Testing six moments of three qubits

X, Y, Z are Pauli matrices. Does any state have these means?
  (a) ⟨X₁Z₃⟩ = −0.7, ⟨Y₁Y₃⟩ = 0.7, ⟨Z₁X₃⟩ = −0.4, ⟨X₁X₂X₃⟩ = −0.5, ⟨X₁Y₂Y₃⟩ = 0.6, ⟨Z₁X₂Z₃⟩ = 0.3
  (b) ⟨X₁Z₃⟩ = −0.4, ⟨Y₁Y₃⟩ = 0.4, ⟨Z₁X₃⟩ = −0.8, ⟨X₁X₂X₃⟩ = 0, ⟨X₁Y₂Y₃⟩ = 0, ⟨Z₁X₂Z₃⟩ = −0.4
  (c) ⟨X₁Z₃⟩ = 0.4, ⟨Y₁Y₃⟩ = 0.9, ⟨Z₁X₃⟩ = −0.2, ⟨X₁X₂X₃⟩ = −0.8, ⟨X₁Y₂Y₃⟩ = 0.1, ⟨Z₁X₂Z₃⟩ = 0.7
  (d) ⟨X₁Z₃⟩ = −0.5, ⟨Y₁Y₃⟩ = 0.3, ⟨Z₁X₃⟩ = 0.1, ⟨X₁X₂X₃⟩ = 0.7, ⟨X₁Y₂Y₃⟩ = −0.5, ⟨Z₁X₂Z₃⟩ = −0.5

(a) For A = x₁ + x₂·iY₁X₂ + x₃·Z₁X₃ + x₄·iY₂X₃ + x₅·X₁Z₃ with real x, every state has ⟨A†A⟩ = xᵀMx ≥ 0. Here Mᵢⱼ is the real part of ⟨Oᵢ†Oⱼ⟩, for the operators O in A:
  M₁₁ = 1; M₁₂ = 0; M₁₃ = ⟨Z₁X₃⟩; M₁₄ = 0; M₁₅ = ⟨X₁Z₃⟩
  M₂₂ = 1; M₂₃ = ⟨X₁X₂X₃⟩; M₂₄ = 0; M₂₅ = −⟨Z₁X₂Z₃⟩
  M₃₃ = 1; M₃₄ = 0; M₃₅ = ⟨Y₁Y₃⟩
  M₄₄ = 1; M₄₅ = −⟨X₁Y₂Y₃⟩
  M₅₅ = 1
With the given numbers, M = [[1, 0, −0.4, 0, −0.7], [0, 1, −0.5, 0, −0.3], [−0.4, −0.5, 1, 0, 0.7], [0, 0, 0, 1, −0.6], [−0.7, −0.3, 0.7, −0.6, 1]]. No principal 2 × 2 minor is negative. Completing squares,
  10xᵀMx = (2/5)(5x₄ − 3x₅)² + (1/10)(10x₁ − 4x₃ − 7x₅)² + (3/50)(−10x₂ + 14x₃ + 5x₅)² + (1/100)(20x₂ + 17x₃)² − (25/4)x₃².

The squared forms are independent, so a negative coefficient makes xᵀMx negative for some x, and no state has these means. For example, A = 1 − Z₁X₃ + iY₂X₃ + 2X₁Z₃ demands 7 − 2⟨Z₁X₃⟩ + 4⟨X₁Z₃⟩ − 4⟨Y₁Y₃⟩ − 4⟨X₁Y₂Y₃⟩ ≥ 0, but 7 − 2·(−0.4) + 4·(−0.7) − 4·0.7 − 4·0.6 = −0.2.

(b) With the given numbers, M = [[1, 0, −0.8, 0, −0.4], [0, 1, 0, 0, 0.4], [−0.8, 0, 1, 0, 0.4], [0, 0, 0, 1, 0], [−0.4, 0.4, 0.4, 0, 1]]. Completing squares,
  5xᵀMx = 5x₄² + (1/5)(5x₂ + 2x₅)² + (1/5)(5x₁ − 4x₃ − 2x₅)² + (1/45)(9x₃ + 2x₅)² + (149/45)x₅².

No square has a negative coefficient, which proves nothing by itself. But the means are those of 2|↑↑↑⟩ − 2|↑↑↓⟩ − |↑↓↓⟩ − |↓↑↓⟩ (with Z = 1 on ↑), of squared norm 10.

(c) With the given numbers, M = [[1, 0, −0.2, 0, 0.4], [0, 1, −0.8, 0, −0.7], [−0.2, −0.8, 1, 0, 0.9], [0, 0, 0, 1, −0.1], [0.4, −0.7, 0.9, −0.1, 1]]. Completing squares,
  10xᵀMx = (1/10)(10x₄ − x₅)² + (2/5)(5x₁ − x₃ + 2x₅)² + (1/10)(10x₂ − 8x₃ − 7x₅)² + (1/80)(16x₃ + 21x₅)² − (169/80)x₅².

No state has these means: A = 1 + 2Z₁X₃ − 2X₁Z₃ demands 9 + 4⟨Z₁X₃⟩ − 4⟨X₁Z₃⟩ − 8⟨Y₁Y₃⟩ ≥ 0, but 9 + 4·(−0.2) − 4·0.4 − 8·0.9 = −0.6.

(d) With the given numbers, M = [[1, 0, 0.1, 0, −0.5], [0, 1, 0.7, 0, 0.5], [0.1, 0.7, 1, 0, 0.3], [0, 0, 0, 1, 0.5], [−0.5, 0.5, 0.3, 0.5, 1]]. Completing squares,
  10xᵀMx = (5/2)(2x₄ + x₅)² + (1/10)(10x₁ + x₃ − 5x₅)² + (1/10)(10x₂ + 7x₃ + 5x₅)² + 5x₃² + (5/2)x₅².

The means pass, and are those of 2|↑↑↑⟩ − |↑↑↓⟩ − 2|↑↓↓⟩ − 3|↓↑↑⟩ + |↓↑↓⟩ − |↓↓↑⟩, of squared norm 20.